Three strictly correlated electrons in a row of three model atoms

On a continuous line, the density ρ is a sum of normalized peaks, with weights 0.5 for exp(−3|x|), 1.5 for exp(−2|x − 6|) and 1 for exp(−2|x − 9|). Pairs at distance d repel with w = exp(−d/4). V is the least mean repulsion of any plan, a joint distribution of the three positions with density ρ.

Bounds on the repulsion are rounded outwards (lower ones down, upper ones up), but the terms of a sum to the nearest. Gaps come from the printed numbers.

Let N(x) be the mean number to the left of x. For falling, convex w, Seidl's plan is optimal (Colombo, De Pascale and Di Marino): draw t uniformly from (0, 1), and put the electrons where N(x) = t, t + 1 and t + 2. It keeps the count in every interval as steady as whole numbers allow. Here the electrons' territories meet at x = 5.80 and 7.60.

To bound its energy, cut t into K equal slices. Since w is convex, a pair's mean repulsion in a slice is at least w at its mean distance (Jensen), and at most the chord of w there, drawn across all distances that the positions' ranges allow (w at the least, if they are unbounded). For K = 5, with the chords from unrounded positions:
t | ranges of the positions | mean positions | repulsion ≥ | ≤
0 to 0.2 | −∞ to −0.07, 5.80 to 5.96, 7.60 to 8.55 | −0.41, 5.89, 8.18 | 0.2070 + 0.1168 + 0.5641 ≥ 0.887 | 0.946
0.2 to 0.4 | −0.07 to 0.31, 5.96 to 6.11, 8.55 to 8.89 | 0.088, 6.035, 8.741 | 0.2261 + 0.1150 + 0.5084 ≥ 0.849 | 0.852
0.4 to 0.6 | 0.31 to 4.99, 6.11 to 6.31, 8.89 to 9.11 | 2.565, 6.204, 9.002 | 0.4026 + 0.2000 + 0.4968 ≥ 1.099 | 1.219
0.6 to 0.8 | 4.99 to 5.54, 6.31 to 6.65, 9.11 to 9.46 | 5.32, 6.46, 9.27 | 0.7520 + 0.3725 + 0.4953 ≥ 1.619 | 1.628
0.8 to 1 | 5.54 to 5.80, 6.65 to 7.60, 9.46 to ∞ | 5.68, 7.02, 9.96 | 0.7153 + 0.3430 + 0.4795 ≥ 1.537 | 1.752

Averaging over the slices, with the last upper bound standing for V in gap/V:
K | V ≥ | V ≤ | gap/V | time
1 | 1.10 | 2.64 | 127% | 0.01 s
2 | 1.21 | 1.57 | 30% | 0.01 s
5 | 1.1982 | 1.2794 | 6.7% | 0.02 s
20 | 1.2133 | 1.2236 | 0.85% | 0.08 s
100 | 1.21385 | 1.21520 | 0.11% | 0.4 s
500 | 1.213949 | 1.214146 | 0.016% | 2 s

The dual certificate is the Kantorovich potential u, whose slope at x is the leftward force from the other electrons when one is at x. With u(−∞) = 0, uncertified and from unrounded positions:
x | ρ | N(x) | the others | u′ | u
−1 | 0.037 | 0.012 | 5.8, 7.7 | 0.07 | 0.30
0 | 0.75 | 0.250 | 6.0, 8.7 | 0.08 | 0.38
1 | 0.037 | 0.488 | 6.2, 9.0 | 0.10 | 0.47
2 | 0.0024 | 0.500 | 6.2, 9.0 | 0.13 | 0.59
3 | 0.0038 | 0.502 | 6.2, 9.0 | 0.17 | 0.74
4 | 0.028 | 0.514 | 6.2, 9.0 | 0.22 | 0.93
5 | 0.20 | 0.602 | 6.3, 9.1 | 0.27 | 1.17
6 | 1.5 | 1.251 | 0.0, 8.7 | 0.07 | 1.41
7 | 0.22 | 1.908 | 5.7, 9.8 | −0.06 | 1.37
8 | 0.16 | 2.054 | −0.5, 5.8 | −0.18 | 1.27
9 | 1.0 | 2.498 | 1.6, 6.2 | −0.16 | 1.10
10 | 0.14 | 2.932 | 5.7, 7.1 | −0.21 | 0.89

Moving the peaks, with their shapes fixed (K = 200):
centres | V ≥ | V ≤
0, 3, 4.5 | 1.74168 | 1.74246
0, 4.5, 6.75 | 1.44374 | 1.44439
0, 9, 13.5 | 0.90185 | 0.90240
0, 12, 18 | 0.71235 | 0.71292